16 strictly correlated electrons in a dome-shaped dot with a dome-shaped core

In the continuous plane, 16 electrons have a density ρ that is the sum of a part ∝ (1 − r²/4)³ for r < 2, holding 1.5, and a part ∝ (1 − r²/100)³ for r < 10, holding 14.5. Pairs at distance d repel with w = 1/d. V is the least mean repulsion of any plan, a joint distribution of the 16 positions with density ρ.

Bounds on V and on integrals are rounded outwards (lower ones down, upper ones up), and percentages come from the printed numbers unless stated otherwise. The tangent's constant term is rounded down.

For a closed-form bound, project each position stereographically to a unit vector X in three dimensions, with r = 2.8 on the equator. Then 1/d = cc′/|X − X′| for c² = 5.6/(7.84 + r²). By its tangent in |X − X′|² near 1.45², 1/|X − X′| is at least 0.7064 + 0.328 X·X′. The pair sums are squares of Σc and ΣcX less self-terms, and a mean square is at least the squared mean. With ∫ρc ≥ 8.584, ∫ρc² ≤ 5.045 and |∫ρcX| ≥ 0.37, this gives V ≥ ½[0.7064(8.584² − 5.045) + 0.328(0.37² − 5.045)] ≥ 23.4.

Upper bounds. The mean number N(r) within r is 1, 2, … at r = 0.748, 1.17, 1.65, 2.15, 2.58, 2.98, 3.35, 3.72, 4.08, 4.45, 4.83, 5.25, 5.71, 6.25, 6.98. Cut ρ into 1600 thin annuli of equal weight, deal them into 100 equally likely configurations, optimize each one's angles and rotate it at random. Placing electrons at N(r) = t, 1 + t, 2 + t, … for 0 < t < 1 gives V ≤ 26.7903, the zigzag t, 2 − t, 2 + t, 4 − t, 4 + t, … gives 26.7213, and annealing the deal gives 26.6986 (7 s).

Lower bounds. Suppose w ≥ g = u(r) + u(r′) + Σ_{l≤L} K_l(r, r′) cos lθ at all radii and mutual angles θ, where each kernel K_l is positive semidefinite. Summed over all pairs and self-pairs, its term is a sum of squared multipole moments, which average at least those of ρ (zero for l > 0). So V ≥ 15∫ρu + ½∬ρρK₀ − ½Σ∫ρK_l(r, r). A semidefinite program finds g in 20 radial splines, and interval arithmetic checks it everywhere, lowering it slightly where needed. Gaps to the best plan are relative to its repulsion:
L | unknowns | V ≥ | gap | time | g at r = r′ = 3.7
0 | 210 | 19.2518 | 28% | 5 s | 0.135
1 | 420 | 24.0642 | 9.9% | 6 s | 0.191 + 0.083 cos θ
2 | 630 | 25.6844 | 3.8% | 7 s | 0.223 + 0.128 cos θ + 0.040 cos 2θ
3 | 840 | 26.3160 | 1.4% | 7 s | 0.244 + 0.159 cos θ + 0.064 cos 2θ + 0.021 cos 3θ
4 | 1050 | 26.5597 | 0.52% | 9 s | 0.258 + 0.181 cos θ + 0.082 cos 2θ + 0.035 cos 3θ + 0.011 cos 4θ
6 | 1470 | 26.6741 | 0.092% | 12 s | 0.271 + 0.202 cos θ + 0.100 cos 2θ + 0.049 cos 3θ + 0.022 cos 4θ + 0.008 cos 5θ + 0.002 cos 6θ
8 | 1890 | 26.6768 | 0.082% | 17 s | 0.272 + 0.205 cos θ + 0.101 cos 2θ + 0.050 cos 3θ + 0.023 cos 4θ + 0.009 cos 5θ + 0.003 cos 6θ
Terms of g under 0.0005 in size are left out.

So 26.6768 ≤ V ≤ 26.6986. What follows is uncertified. In the best plan, multipole fluctuations account for 6% of the unrounded gap (l = 0), 8% (l = 1), 7% (l = 2), 2% (l = 3), 4% (l = 4), 2% (l = 5) and 2% (l = 7). The rest is any other l, w − g on the plan's pairs, and discretization.

The bound's derivative approximates the Kantorovich potential v = δV/δρ; a trap −v would balance the repulsion. The last three columns are averages over the best plan, for an electron at r and for the count within r:
r | N(r) | ρ | v − v(8.1) | r² × outward force | distance to nearest neighbour | count's variance
0.31 | 0.19 | 0.63 | 3.70 | 0.03 | 1.4 | 0.2
0.56 | 0.60 | 0.56 | 3.58 | 0.17 | 1.4 | 0.2
1.3 | 2.29 | 0.27 | 3.08 | 1.19 | 1.6 | 0.5
2.1 | 3.89 | 0.16 | 2.55 | 2.74 | 1.9 | 0.4
2.8 | 5.54 | 0.14 | 2.14 | 4.34 | 2.3 | 0.2
3.4 | 7.13 | 0.13 | 1.82 | 5.97 | 2.6 | 0.5
4 | 8.78 | 0.11 | 1.51 | 8.11 | 2.7 | 0.3
4.6 | 10.40 | 0.090 | 1.22 | 10.14 | 2.9 | 0.5
5.3 | 12.12 | 0.069 | 0.903 | 11.98 | 3.1 | 0.5
6.1 | 13.75 | 0.046 | 0.586 | 13.54 | 3.5 | 0.5
7.4 | 15.39 | 0.017 | 0.175 | 14.90 | 4.2 | 0.5
8.1 | 15.80 | 0.0075 | 0 | 15.13 | 4.6 | 0.2

How closely the rounded series for g follow w at r = r′ = 3.7:
θ | w | L = 1 | L = 2 | L = 4 | L = 8
15° | 1.035 | 0.271 | 0.381 | 0.534 | 0.607
30° | 0.522 | 0.263 | 0.354 | 0.450 | 0.478
45° | 0.353 | 0.250 | 0.314 | 0.350 | 0.352
60° | 0.270 | 0.233 | 0.267 | 0.267 | 0.270
75° | 0.222 | 0.212 | 0.221 | 0.215 | 0.222
90° | 0.191 | 0.191 | 0.183 | 0.187 | 0.191
105° | 0.170 | 0.170 | 0.155 | 0.170 | 0.170
120° | 0.156 | 0.150 | 0.139 | 0.156 | 0.156
150° | 0.140 | 0.119 | 0.132 | 0.137 | 0.138
180° | 0.135 | 0.108 | 0.135 | 0.135 | 0.135

Each program's dual is a relaxed pair distribution. In any plan 16 + 2⟨Σ_{i<j} cos lθ⟩ is a mean square, but these distributions need to keep it nonnegative only for l ≤ L:
l | L = 1 | L = 2 | L = 4 | L = 8 | plan
1 | 0.1 | 0.3 | 0.1 | 0.1 | 0.1
2 | −215 | 0.4 | 1.2 | 1.0 | 0.8
3 | 58 | −198 | 1.6 | 3 | 2.7
4 | 229 | 70 | 7 | 1.5 | 1.9
5 | −48 | 34 | −125 | 16 | 15
6 | −171 | 193 | 87 | 7 | 5